The binding threshold of a well with an algebraic tail in two dimensions

(a) A particle in two dimensions has H = −∇² + V with V = gP and P = −1/(1 + r²)² + (3/2)/(1 + r²)³ (ħ²/2m = 1). Enclose the coupling g* > 0 above which it has a negative level with angular momentum ℓ = 1.
(b) As in (a), with ℓ = 2.
(c) As in (a), with ℓ = 3.

Bounds are rounded outwards (lower ones down, upper ones up). Gaps and percentages come from the rounded numbers as printed.

(a) Writing ψ = re^(iθ)f(r) makes f a radial function in 4 dimensions, with ∇²f = f″ + 3f′/r and weight r³. Put y = 1/(1 + r²) ∈ (0, 1], so that y′ = −2ry², r² = 1/y − 1 and P = 3y³/2 − y². For real W(r), integrating ‖f′ + Wf‖² by parts gives H = A†A + U, with A = d/dr + W and U = V + div W − W², where div W = W′ + 3W/r. As A†A ≥ 0, H ≥ inf U, and a number lies under U if the difference can be written with no negative term. If U ≥ 0 at some g, nothing binds there or at any smaller g.

At g = 10, W = ry has
  div W = 2y + 2y² and W² = y − y²
  U = y − 7y² + 15y³ = 15y(y − 7/30)² + 11y/60 ≥ 0
so g* ≥ 10.

At g = 19, W = r(2y − 3y²) has
  div W = 4y + 4y² − 12y³ and W² = 4y − 16y² + 21y³ − 9y⁴
  U = y² − 9y³/2 + 9y⁴ = 9y²(y − 1/4)² + 7y²/16 ≥ 0
so g* ≥ 19.

At g = 20, W = r(2y − 3y² − y³) has
  div W = 4y + 4y² − 10y³ − 6y⁴ and W² = 4y − 16y² + 17y³ + y⁴ − 5y⁵ − y⁶
  U = 3y³ − 7y⁴ + 5y⁵ + y⁶ = (49/12)y³(y − 6/7)² + 11y⁵/12 + y⁶ ≥ 0
so g* ≥ 20.

Take f = (1 − y)φ with φ = y^(5/4). Averaging over the normalized φ², ⟨yⁿ⁺¹⟩/⟨yⁿ⟩ = (2n + 1)/(2n + 5), so ⟨y⟩ = 1/5, ⟨y²⟩ = 3/35, ⟨y³⟩ = 1/21, ⟨y⁴⟩ = 1/33 and ⟨y⁵⟩ = 3/143. Then
  kinetic = ⟨25y/4 − 115y²/4 + 171y³/4 − 81y⁴/4⟩ = 5/4 − 69/28 + 57/28 − 27/44 = 16/77
  potential/g = ⟨−y² + 7y³/2 − 4y⁴ + 3y⁵/2⟩ = −3/35 + 1/6 − 4/33 + 9/286 = −4/455
so it binds once g > (16/77)/(4/455) = 260/11, and g* ≤ 260/11 < 23.7.

So 20.0 ≤ g* ≤ 23.7, a gap of 18% of g* itself. Numerically (uncertified) g* ≈ 20.83. On the same scale the lower bounds 10.0, 19.0 and 20.0 miss it by 52%, 8.8% and 4.0%, and the upper by 14%.

(b) Writing ψ = r²e^(2iθ)f(r) makes f a radial function in 6 dimensions, with ∇²f = f″ + 5f′/r and weight r⁵. For real W(r), integrating ‖f′ + Wf‖² by parts gives H = A†A + U, with A = d/dr + W and U = V + div W − W², where div W = W′ + 5W/r.

At g = 40, W = 3ry has
  div W = 12y + 6y² and W² = 9y − 9y²
  U = 3y − 25y² + 60y³ = 60y(y − 5/24)² + 19y/48 ≥ 0
so g* ≥ 40.

At g = 56, W = r(4y − 6y²) has
  div W = 16y − 4y² − 24y³ and W² = 16y − 64y² + 84y³ − 36y⁴
  U = 4y² − 24y³ + 36y⁴ = 36y²(y − 1/3)² ≥ 0
so g* ≥ 56.

Take f = (1 − y)φ with φ = y². Averaging over the normalized φ², ⟨yⁿ⁺¹⟩/⟨yⁿ⟩ = (n + 1)/(n + 4), so ⟨y⟩ = 1/4, ⟨y²⟩ = 1/10, ⟨y³⟩ = 1/20, ⟨y⁴⟩ = 1/35 and ⟨y⁵⟩ = 1/56. Then
  kinetic = ⟨16y − 64y² + 84y³ − 36y⁴⟩ = 4 − 32/5 + 21/5 − 36/35 = 27/35
  potential/g = ⟨−y² + 7y³/2 − 4y⁴ + 3y⁵/2⟩ = −1/10 + 7/40 − 4/35 + 3/112 = −1/80
so it binds once g > (27/35)/(1/80) = 432/7, and g* ≤ 432/7 < 61.8.

So 56.0 ≤ g* ≤ 61.8, a gap of 10% of g* itself. Numerically (uncertified) g* ≈ 57.63. On the same scale the lower bounds 40.0 and 56.0 miss it by 31% and 2.8%, and the upper by 7.2%.

(c) Writing ψ = r³e^(3iθ)f(r) makes f a radial function in 8 dimensions, with ∇²f = f″ + 7f′/r and weight r⁷. For real W(r), integrating ‖f′ + Wf‖² by parts gives H = A†A + U, with A = d/dr + W and U = V + div W − W², where div W = W′ + 7W/r.

At g = 77, W = 4ry has
  div W = 24y + 8y² and W² = 16y − 16y²
  U = 8y − 53y² + 231y³/2 = (231/2)y(y − 53/231)² + 887y/462 ≥ 0
so g* ≥ 77.

At g = 108, W = r(6y − 8y²) has
  div W = 36y − 20y² − 32y³ and W² = 36y − 132y² + 160y³ − 64y⁴
  U = 4y² − 30y³ + 64y⁴ = 64y²(y − 1/4)² + 2y³ ≥ 0
so g* ≥ 108.

Take f = (1 − y)φ with φ = y³. Averaging over the normalized φ², ⟨yⁿ⁺¹⟩/⟨yⁿ⟩ = (n + 2)/(n + 6), so ⟨y⟩ = 1/3, ⟨y²⟩ = 1/7, ⟨y³⟩ = 1/14, ⟨y⁴⟩ = 5/126 and ⟨y⁵⟩ = 1/42. Then
  kinetic = ⟨36y − 132y² + 160y³ − 64y⁴⟩ = 12 − 132/7 + 80/7 − 160/63 = 128/63
  potential/g = ⟨−y² + 7y³/2 − 4y⁴ + 3y⁵/2⟩ = −1/7 + 1/4 − 10/63 + 1/28 = −1/63
so it binds once g > (128/63)/(1/63) = 128, and g* ≤ 128.

So 108.0 ≤ g* ≤ 128.0, a gap of 18% of g* itself. Numerically (uncertified) g* ≈ 111.36. On the same scale the lower bounds 77.0 and 108.0 miss it by 31% and 3.0%, and the upper by 15%.